Temple and Schur bounds for Fe₃ as a sulfide-bridged linear trimer

Sites 1, 2 are Fe³⁺ (s = 5/2); site 3 is Fe²⁺ (s = 2). H = Σ J Sᵢ·Sⱼ over 3 bonds (model values, cm⁻¹):
J = 280 on 2–3
J = 250 on 1–2
J = 100 on 1–3
Bound E(S), the lowest energy of total spin S, and find the ground state's spin.

Bounds are rounded outwards (lower ones down, upper ones up), and the squared elements w and the terms of Schur's sum are rounded up. Errors and differences come from the printed numbers.

With S(…) summing spins, H is H₀ = 100 S₁·S₃ + 250 S(1,3)·S₂ plus V = 30 S₂·S₃. If S(1,3) has spin a, H₀ has Kambe's levels ε = −75 a(a+1) + 125 S(S+1) − 1831.25. Also 30 S₂·S₃ ≥ −30×2×(5/2 + 1) = −210.

By Weyl, a sector's nth level is at least its nth ε − 210; ρ is this bound for n = 2. Its first Kambe state has ⟨H⟩ = η ≥ E, where each bond of V adds J × projection factors × the dot product of the groups it joins. V's squared elements w to other states follow from 6j symbols, and only nonzero ones are listed. Temple gives E ≥ η − Σw/(ρ − η) if η < ρ. The Schur complement gives E ≥ L if L < ρ and Σ w/(ε − 210 − L) ≤ η − L.

S = 2, 5 multiplets: a = 9/2 at ε = −2937.5, 7/2 at −2262.5, 5/2 at −1737.5, 3/2 at −1362.5, …
  η = −2937.5 + 30×(4/9)×(−55/4) = −18725/6, between −3120.834 and −3120.833, and ρ = −2472.5.
  To a = 7/2 at −2262.5: w = 30²×125/81 < 1389
  Temple: E ≥ −3120.834 − 1389/648.333 ≥ −3122.98.
  Schur: L = −3122.97 works, as 1389/650.47 ≤ 2.136 ≤ 2.136.

S = 1, 3 multiplets: a = 7/2 at ε = −2762.5, 5/2 at −2237.5, 3/2 at −1862.5.
  η = −2762.5 + 30×(26/63)×(−45/4) = −40625/14, between −2901.786 and −2901.785, and ρ = −2447.5.
  To a = 5/2 at −2237.5: w = 30²×90/49 < 1654
  Temple: E ≥ −2901.786 − 1654/454.285 ≥ −2905.43.
  Schur: L = −2905.4 works, as 1654/457.9 ≤ 3.613 ≤ 3.614.

Diagonalization certifies −3122.70439 ≤ E(2) ≤ −3122.70438. Errors from that upper end, relative to η − E ≈ −3120.833 + 3122.70438 = 1.87138, with Schur and Ritz keeping the lowest Kambe states exactly:
  Weyl: ≥ −3147.5 (1325%)
  Temple: ≥ −3122.98 (15%)
  1 state: ≥ −3122.97 (14%), ≤ −3120.833 (100%)
  2 states: ≥ −3122.7055 (0.060%), ≤ −3122.6959 (0.45%)
  3 states: ≥ −3122.70439 (<0.01%), ≤ −3122.70435 (<0.01%)
Second-order perturbation theory, −3120.833 − 1389/675 ≈ −3122.89, is too low by 9.9% of η − E.

For other spins Weyl gives E(0) ≥ −2697.5 from a = 5/2, E(3) ≥ −2397.5 from a = 9/2, E(4) ≥ −1397.5 from a = 9/2, and no less for the rest. So S = 2 is lowest, by between −2905.4 + 3122.70438 = 217.30438 and −2901.785 + 3122.70439 = 220.91939 cm⁻¹.